Weighted clusters for the spin-1 bilinear-biquadratic model on the stacked honeycomb lattice, J = (−1, −1), b = 1.5

Spins 1 sit on the infinite stacked honeycomb lattice (identical layers directly above each other). Its 3D cell has two sites (A1, A2), and A2(−1,0,0) is A2 shifted by (−1,0,0) cells. Each cell's five bonds form two symmetry classes:
class 1, J₁ = −1: A1–A2, A1–A2(−1,0,0), A1–A2(0,−1,0) (in a layer, making sheets)
class 2, J₂ = −1: A1–A1(0,0,1), A2–A2(0,0,1) (between layers, making chains)
H = Σ J [Sᵢ·Sⱼ + b (Sᵢ·Sⱼ)²] counts each bond once, with b = 1.5 and ħ = 1. Bound the ground-state energy per site, e.

Bounds are rounded outwards (lower ones down, upper ones up), and a tiny safety margin can shift even round values. Gaps and percentages come from the printed numbers.

Let c₁, c₂ be the means of ⟨S·S⟩ over each class and q₁, q₂ those of ⟨(S·S)²⟩ over each class. Then e = −1.5 c₁ − c₂ − 2.25 q₁ − 1.5 q₂. One bond has S·S = −2, −1, 1 at total spin 0, 1, 2, with levels −4, −0.5, −2.5. Term by term, e ≥ −(5/2) × 4 = −10.0000.

Any state bounds e from above. These repeat a unit along the given cell vectors, perhaps with commuting or disjoint gates on top, so that interval arithmetic can evaluate them on the infinite lattice.
optimized unit | repeated by | e ≤
two unentangled spins | (1,0,0) (0,1,0) (0,0,1) | −7.5 + 10⁻⁶
one 10-site cluster | (1,0,0) (1,−2,1) (0,1,2) | −7.5604
one 10-site cluster joined by two 3-site and two 2-site gates | (1,0,1) (1,−1,−2) (0,1,−2) | −7.5876

For Anderson's cluster bound, spread one cell's total couplings, −3 for c₁, −2 for c₂, −4.5 for q₁ and −3 for q₂, over the matching terms in a cluster, to make an operator W. Averaged over its symmetry copies, ⟨W⟩ = 2e in the ground state, so e ≥ λ/2 for its lowest eigenvalue λ. The weights can be tuned, and other terms added with weights that cancel over equivalent places, since neither changes that average. These are six of 27 clusters tried with tuned weights, each the best trade-off of bound and simplicity in its size range, except V, picked as a weaker contrast:
I, a class-2 bond with two of its eight neighbours: A1, A1(0,0,1), A2(−1,0,0), A2(0,−1,0)
II, A1 with four of its five neighbours: A1, A2(−1,0,0), A2(0,−1,0), A1(0,0,1), A1(0,0,−1)
III, a class-2 bond with five of its eight neighbours: A1, A1(0,0,1), A2(−1,0,0), A2(0,−1,0), A2(−1,0,1), A2(0,−1,1), A2
IV, A1 with its five neighbours and two further sites: A1, A2, A2(−1,0,0), A2(0,−1,0), A1(0,0,1), A1(0,0,−1), A2(0,0,1), A2(0,0,−1)
V, a class-2 bond with six of its eight neighbours: A1, A1(0,0,1), A2, A2(−1,0,0), A2(0,−1,0), A2(0,0,1), A2(−1,0,1), A2(0,−1,1)
VI, a class-2 bond with its eight neighbours: A1, A1(0,0,1), A1(0,0,−1), A1(0,0,2), A2, A2(−1,0,0), A2(0,−1,0), A2(0,0,1), A2(−1,0,1), A2(0,−1,1)

The table has certified lower bounds on e, with the number of free weights in brackets. The gap is from a row's best bound to the best trial state's energy, relative to 2.5876, that state's depth below the infinite-temperature energy −5.
cluster | sites | bonds by class | equal weights | tuned weights | added pair terms | added four-site terms | gap | seconds
I | 4 | 2+1 | −8.3435 | none free | none free | none free | 29% | <0.1
II | 5 | 2+2 | −8.0641 | none free | none free | none free | 18% | 0.1
III | 7 | 5+3 | −8.0395 | −7.9691 (6) | −7.9546 (16) | −7.9545 (45) | 14% | 1
IV | 8 | 5+4 | −8.0329 | −7.9077 (6) | −7.8708 (14) | −7.8708 (31) | 11% | 3
V | 8 | 6+4 | −8.0496 | −7.9545 (2) | none free | none free | 14% | 0.6
VI | 10 | 6+6 | −7.9002 | −7.8272 (4) | −7.8224 (6) | not run | 9.1% | 11
On VI, tuned weights close 23% of the gap from −7.9002 and added pair terms 1.5%.

Number the sites of VI from 1 to 10. Each row's terms share its weight evenly.
for | terms | equal weight | mean in a ground state of that W | tuned weight
c₁ | 1–5, 1–6, 1–7, 2–8, 2–9, 2–10 | −3 | −0.382 | −3
c₂ | 1–2 | −1/3 | −0.140 | −3
c₂ | 1–3, 2–4 | −2/3 | −0.359 | 0.4
c₂ | 5–8, 6–9, 7–10 | −1 | −0.644 | 0.6
q₁ | 1–5, 1–6, 1–7, 2–8, 2–9, 2–10 | −4.5 | 2.345 | −4.5
q₂ | 1–2 | −0.5 | 2.080 | −3.4
q₂ | 1–3, 2–4 | −1 | 2.347 | −0.1
q₂ | 5–8, 6–9, 7–10 | −1.5 | 2.625 | 0.5
Equal weights let q₂ be 2.080 on 1–2 but 2.625 on the equivalent 5–8. Tuning gives these two terms the weights −3.4 and 0.17, and both means become 2.258 in a mixture of the tuned W's lowest states. For total Sᶻ = 0, 1, 2, 3, 4, W's lowest levels are −15.6569, −15.6381, −15.6381, −15.4451, −15.4451, and no other sector goes below the least of them. With these rounded weights, interval Cholesky factorization proves W ≥ −15.6569, so e ≥ −7.8285. The table's −7.8272 comes from a separate certificate, with the weights tuned to seven decimals.

That optimum still tells apart operators that the lattice makes equivalent. Added terms equalize the set below, the best of up to four tried, using one of the two further free weights.
added terms | mean beforehand | weight
(S·S)² on 1–8, 1–9, 1–10, 2–5, 2–6, 2–7 | 2.122 | −0.47
(S·S)² on 3–5, 3–6, 3–7, 4–8, 4–9, 4–10 | 2.202 | 0.47
The eight earlier weights are now −3, −0.56, −1.92, 0.48, −4.5, −1.06, −2.34, 0.4. With this rounding, W ≥ −15.6463, so e ≥ −7.8232, a gain of 0.0053. The table's −7.8224 comes from a separate certificate, with all six free weights tuned to seven decimals.

The best lower bound is the table's entry for VI with added pair terms, whose certificate isn't printed. So −7.8224 ≤ e ≤ −7.5876, which is 0.0876 to 0.3224 below the unentangled state's −7.5. Diagonalizing 12 sites with periods (1,0,1) (1,0,−2) (1,−2,0) gives an uncertified −7.7982.
uncertified mean | optimum of cluster VI | best trial state | difference × coefficient in e
c₁ | −0.3005 | −0.1309 | −0.2544
c₂ | −0.2889 | −0.1449 | −0.1440
q₁ | 2.2926 | 2.1080 | 0.4154
q₂ | 2.2691 | 2.1239 | 0.2178
The last column adds up to 0.2348, which is cluster VI's gap.

Retuning cluster IV, without added terms, at other values of b gives these bounds, beside its uncertified means:
b | e ≥ | c₁ | c₂ | q₁ | q₂
0 | −2.5001 | 1.00 | 1.00 | 1.00 | 1.00
0.5 | −3.7501 | 1.00 | 1.00 | 1.00 | 1.00
1 | −5.0001 | 0.21 | 0.21 | 1.79 | 1.79
2 | −10.8610 | −0.45 | −0.32 | 2.42 | 2.29
2.5 | −13.8305 | −0.47 | −0.33 | 2.43 | 2.30
3.5 | −19.7885 | −0.49 | −0.36 | 2.44 | 2.31
Used as a trial state at another b, the original ground state has energy e + (−1.5 q₁ − q₂)(b − 1.5), which can't be below that row's bound. Since e ≤ −7.5876, b = 3.5 gives 1.5 q₁ + q₂ ≤ (−19.7885 + 7.5876)/(−2) ≤ 6.101 and b = 1 gives 1.5 q₁ + q₂ ≥ (−5.0001 + 7.5876)/0.5 ≥ 5.175.